Weighted clusters for the spin-1/2 XY model in a field on the J₁–J₂ honeycomb lattice, J = (1, 0.2), Δ = 0, h = 0.3

Spins 1/2 sit on the infinite J₁–J₂ honeycomb lattice. Its 2D cell has two sites (A1, A2), and A2(−1,0) is A2 shifted by (−1,0) cells. Each cell's nine bonds form two symmetry classes:
class 1, J₁ = 1: A1–A2, A1–A2(−1,0), A1–A2(0,−1) (first neighbours, making a connected net)
class 2, J₂ = 0.2: A1–A1(1,0), A1–A1(0,1), A1–A1(1,−1), A2–A2(1,0), A2–A2(0,1), A2–A2(1,−1) (second neighbours, making separate nets)
H = Σ J (SˣᵢSˣⱼ + SʸᵢSʸⱼ + Δ SᶻᵢSᶻⱼ) − h Σ Sᶻᵢ counts each bond once, with Δ = 0, h = 0.3 and ħ = 1. Bound the ground-state energy per site, e.

Bounds are rounded outwards (lower ones down, upper ones up), and a tiny safety margin can shift even round values. Gaps and percentages come from the printed numbers.

Let t₁, t₂ be the means of ⟨SˣSˣ + SʸSʸ⟩ over each class, z₁, z₂ those of ⟨SᶻSᶻ⟩ over each class and m that of ⟨Sᶻ⟩ over the sites. Then e = 1.5 t₁ + 0.6 t₂ − 0.3 m. Let each bond take the field (1/14)|J| from each end. One bond splits by its total Sᶻ, with levels −0.5, 0.5, −1/14, 1/14 in class 1; −0.1, 0.1, −1/70, 1/70 in class 2. Term by term, e ≥ −(3/2) × 0.5 − 3 × 0.1 = −1.0500.

Any state bounds e from above. These repeat a unit along the given cell vectors, perhaps with commuting or disjoint gates on top, so that interval arithmetic can evaluate them on the infinite lattice.
optimized unit | repeated by | e ≤
ten unentangled spins | (2,−5) (1,0) | −0.2555
ten spins with 45 commuting gates exp(−iθSᶻSᶻ), one a bond, in local axes | (2,−5) (1,0) | −0.2983
one 16-site cluster | (3,−2) (1,2) | −0.3115
one 16-site cluster joined by three 4-site gates | (3,−2) (1,2) | −0.3209

For Anderson's cluster bound, spread one cell's total couplings, 3 for t₁, 1.2 for t₂, 0 for z₁, 0 for z₂ and −0.6 for m, over the matching terms in a cluster, to make an operator W. Averaged over its symmetry copies, ⟨W⟩ = 2e in the ground state, so e ≥ λ/2 for its lowest eigenvalue λ. The weights can be tuned, and other terms added with weights that cancel over equivalent places, since neither changes that average. These are six of 50 clusters tried with tuned weights, each the best trade-off of bound and simplicity in its size range, except III, picked as a weaker contrast:
I, A1 with three of its nine neighbours: A1, A2, A2(−1,0), A2(0,−1)
II, a class-1 bond with four of its twelve neighbours: A1, A2, A1(1,0), A1(0,1), A2(−1,0), A2(0,−1)
III, a class-2 triangle with three of its 15 neighbours: A1, A1(1,0), A1(1,−1), A2, A2(0,−1), A2(1,−1)
IV, A1 with seven of its nine neighbours and one further site: A1, A2, A2(−1,0), A2(0,−1), A1(−1,0), A1(0,−1), A2(−1,−1), A1(1,−1), A1(−1,1)
V, a class-2 triangle with nine of its 15 neighbours: A1, A1(1,0), A1(1,−1), A2, A2(0,−1), A2(1,−1), A1(0,1), A1(0,−1), A1(2,−1), A2(1,0), A2(−1,0), A2(1,−2)
VI, a class-1 bond with its twelve neighbours: A1, A2, A1(1,0), A1(0,1), A2(−1,0), A2(0,−1), A1(1,−1), A1(−1,1), A2(1,−1), A2(−1,1), A1(−1,0), A1(0,−1), A2(1,0), A2(0,1)

The table has certified lower bounds on e, with the number of free weights in brackets. The gap is from a row's best bound to the best trial state's energy, relative to that energy's magnitude, 0.3209.
cluster | sites | bonds by class | equal weights | tuned weights | added pair terms | added three-site terms | gap | seconds
I | 4 | 3+3 | −0.4195 | −0.3648 (1) | none free | none free | 14% | <0.1
II | 6 | 5+6 | −0.4352 | −0.3520 (5) | none free | −0.3498 (10) | 9.0% | 0.4
III | 6 | 6+6 | −0.3923 | none free | none free | none free | 22% | 0.2
IV | 9 | 9+12 | −0.4003 | −0.3428 (25) | −0.3414 (35) | −0.3377 (159) | 5.2% | 5
V | 12 | 12+18 | −0.3978 | −0.3369 (5) | −0.3358 (7) | −0.3339 (24) | 4.1% | 6
VI | 14 | 15+24 | −0.3859 | −0.3355 (23) | −0.3349 (41) | not run | 4.4% | 24
On V, tuned weights close 79% of the gap from −0.3978, added pair terms 1.4% and added three-site terms 2.5%. The 4 sites of I beat the 6 of III by 0.0275.

Number the sites of II from 1 to 6. Each row's terms share its weight evenly.
for | terms | equal weight | mean in a ground state of that W | tuned weight
t₁ | 1–2 | 0.6 | 0.050 | 0.958
t₁ | 1–5, 1–6, 2–3, 2–4 | 2.4 | −0.344 | 2.042
t₂ | 1–3, 1–4, 2–5, 2–6 | 0.8 | −0.076 | 0.788
t₂ | 3–4, 5–6 | 0.4 | 0.215 | 0.412
z₁ | 1–2 | 0 | 0.013 | 0.036
z₁ | 1–5, 1–6, 2–3, 2–4 | 0 | −0.134 | −0.036
z₂ | 1–3, 1–4, 2–5, 2–6 | 0 | −0.018 | −0.039
z₂ | 3–4, 5–6 | 0 | 0.035 | 0.039
m | 1, 2 | −0.2 | −0.043 | −0.411
m | 3, 4, 5, 6 | −0.4 | 0.271 | −0.189
Equal weights let t₁ be −0.344 on 1–5 but 0.050 on the equivalent 1–2. Tuning gives these two terms the weights 0.51 and 0.96, and both means become −0.228 in a mixture of the tuned W's lowest states. For total Sᶻ = −2, −1, 0, 1, 2, W's lowest levels are −0.4451, −0.6354, −0.7040, −0.7039, −0.6677, and no other sector goes below the least of them. With these rounded weights, interval Cholesky factorization proves W ≥ −0.7041, so e ≥ −0.3521. The table's −0.3520 comes from a separate certificate, with the weights tuned to seven decimals.

The best lower bound is the table's entry for V with added three-site terms, whose certificate isn't printed. So −0.3339 ≤ e ≤ −0.3209, which is 0.0654 to 0.0784 below the unentangled state's −0.2555. Diagonalizing 16 sites with periods (3,−2) (1,2) gives an uncertified −0.3256.
uncertified mean | optimum of cluster V | best trial state | difference × coefficient in e
t₁ | −0.2420 | −0.2572 | −0.0228
t₂ | 0.0911 | 0.1526 | 0.0369
z₁ | −0.0828 | −0.0724 | 0.0000
z₂ | 0.0219 | 0.0153 | 0.0000
m | 0.0850 | 0.0894 | −0.0013
The last column adds up to 0.0128, which differs from cluster V's gap of 0.0130 owing to rounding.

Retuning cluster V, without added terms, at other values of h gives these bounds, beside some of its uncertified means:
h | e ≥ | m
0.1 | −0.3268 | 0.02
0.5 | −0.3596 | 0.15
0.7 | −0.3978 | 0.23
1.1 | −0.5501 | 0.50
Used as a trial state at another h, the original ground state has energy e + (−m)(h − 0.3), which can't be below that row's bound. Since e ≤ −0.3209, h = 0.7 gives m ≤ (−0.3978 + 0.3209)/(−0.4) ≤ 0.193 and h = 0.1 gives m ≥ (−0.3268 + 0.3209)/0.2 ≥ −0.030.